Three strictly correlated electrons in a dot of 16 squares

In the continuous plane, the density ρ is constant on unit squares, listed with their lowest corners: A (4,0) 0.1, B (0,1) 0.1, C (1,1) 0.2, D (2,1) 0.3, E (3,1) 0.4, F (4,1) 0.3, G (0,2) 0.1, H (1,2) 0.1, J (2,2) 0.1, K (3,2) 0.2, L (4,2) 0.3, M (2,3) 0.1, P (3,3) 0.1, Q (4,3) 0.1, R (2,4) 0.3, Y (3,4) 0.2. Pairs at distance d repel with w = 1/d. V is the least mean repulsion of any plan, a joint distribution of the 3 positions with density ρ.

Bounds on V are rounded outwards (lower ones down, upper ones up). Gaps come from the printed numbers.

With ∫rρ = (9.3, 7.3) and ∫r²ρ = 55.20, the mean d² of a pair is at most (55.20 − 139.78/3) ≈ 8.61, which would need a fixed centre of mass. As w is falling and convex in d², V ≥ 1.022.

A plan on cell centres becomes a continuous one, with the same distances, when all particles slide together across their cells. This one gives V ≤ 1.212:
probability | cells | d² | repulsion, rounded
0.1 | AGK | 20, 5, 9 | 0.2236 + 0.4472 + 0.3333 = 1.0041
0.1 | BEP | 9, 13, 4 | 0.3333 + 0.2774 + 0.5000 = 1.1107
0.1 | CEY | 4, 13, 9 | 0.5000 + 0.2774 + 0.3333 = 1.1107
0.1 | CFK | 9, 5, 2 | 0.3333 + 0.4472 + 0.7071 = 1.4876
0.1 | DFR | 4, 9, 13 | 0.5000 + 0.3333 + 0.2774 = 1.1107
0.2 | DLR | 5, 9, 8 | 0.4472 + 0.3333 + 0.3536 = 1.1341
0.1 | EHQ | 5, 5, 10 | 0.4472 + 0.4472 + 0.3162 = 1.2106
0.1 | ELM | 2, 5, 5 | 0.7071 + 0.4472 + 0.4472 = 1.6015
0.1 | FJY | 5, 10, 5 | 0.4472 + 0.3162 + 0.4472 = 1.2106

For a lower bound, take any plan and round each coordinate up or down at random, independently and without bias, to a mesh of spacing h. That adds a variance of h²/6 on average, so if w″ ≤ κ the repulsion rises by at most κh²/6 for each pair and axis, or κh² in all. Lowering 1/d to (3c² − d²)/(2c³) for d < c makes κ = 2/c³. Whatever the plan, each cell's weight goes equally to its corners, giving node occupations m. So for any potential u on the nodes, the rounded plan costs at least the mesh bound, Σmu + min(repulsion − Σu), minimized over all their configurations. For h = 1 and c = 2.7, with an optimal u rounded:
y = 0, x = 4, 5: m = 0.025, 0.025; u = 0.146, 0.068
y = 1, x = 0, 1, 2, 3, 4, 5: m = 0.025, 0.075, 0.125, 0.175, 0.2, 0.1; u = 0, 0.147, 0.267, 0.358, 0.322, 0.191
y = 2, x = 0, 1, 2, 3, 4, 5: m = 0.05, 0.125, 0.175, 0.25, 0.3, 0.15; u = 0.046, 0.203, 0.374, 0.464, 0.415, 0.261
y = 3, x = 0, 1, 2, 3, 4, 5: m = 0.025, 0.05, 0.075, 0.125, 0.175, 0.1; u = 0.033, 0.181, 0.35, 0.432, 0.384, 0.229
y = 4, x = 2, 3, 4, 5: m = 0.1, 0.175, 0.1, 0.025; u = 0.221, 0.28, 0.224, 0.136
y = 5, x = 2, 3, 4: m = 0.075, 0.125, 0.05; u = 0.067, 0.114, 0.082
Rounded down, Σmu is 0.8691 and the minimum is 0.1769, with particles at (3, 2), (4, 2) and (0, 3).

Finer meshes, with upper bounds from sliding plans across cells of side h (the best of which stands for V in gap/V), give
h | nodes | c | mesh bound | κh², rounded up | V ≥ | V ≤ | gap/V | time
1 | 27 | 2.7 | 1.046 | 0.102 | 0.944 | 1.212 | 23% | 0.03 s
1/2 | 85 | 2.3 | 1.105 | 0.042 | 1.063 | 1.155 | 8.0% | 0.1 s
1/3 | 175 | 2.2 | 1.117 | 0.021 | 1.096 | 1.147 | 4.5% | 0.7 s
1/4 | 297 | 2.1 | 1.125 | 0.014 | 1.111 | 1.145 | 3.0% | 3 s

Averages over the finest plan (uncertified):
one electron in | the others' centre | nearest neighbour
A, around (4.5, 0.5) | (2.6, 2.7) | 2.3
B, around (0.5, 1.5) | (3.7, 2.4) | 3.0
C, around (1.5, 1.5) | (3.7, 2.8) | 2.4
D, around (2.5, 1.5) | (3.6, 3.2) | 2.1
E, around (3.5, 1.5) | (2.7, 2.9) | 2.1
F, around (4.5, 1.5) | (2.6, 2.9) | 2.1
G, around (0.5, 2.5) | (3.9, 2.3) | 3.0
H, around (1.5, 2.5) | (4.0, 1.9) | 2.4
J, around (2.5, 2.5) | (3.9, 2.5) | 2.1
K, around (3.5, 2.5) | (2.9, 2.0) | 2.1
L, around (4.5, 2.5) | (2.4, 2.6) | 2.1
M, around (2.5, 3.5) | (3.6, 1.8) | 2.4
P, around (3.5, 3.5) | (2.3, 1.5) | 2.1
Q, around (4.5, 3.5) | (2.5, 1.9) | 2.3
R, around (2.5, 4.5) | (3.6, 1.8) | 2.7
Y, around (3.5, 4.5) | (3.0, 1.7) | 2.7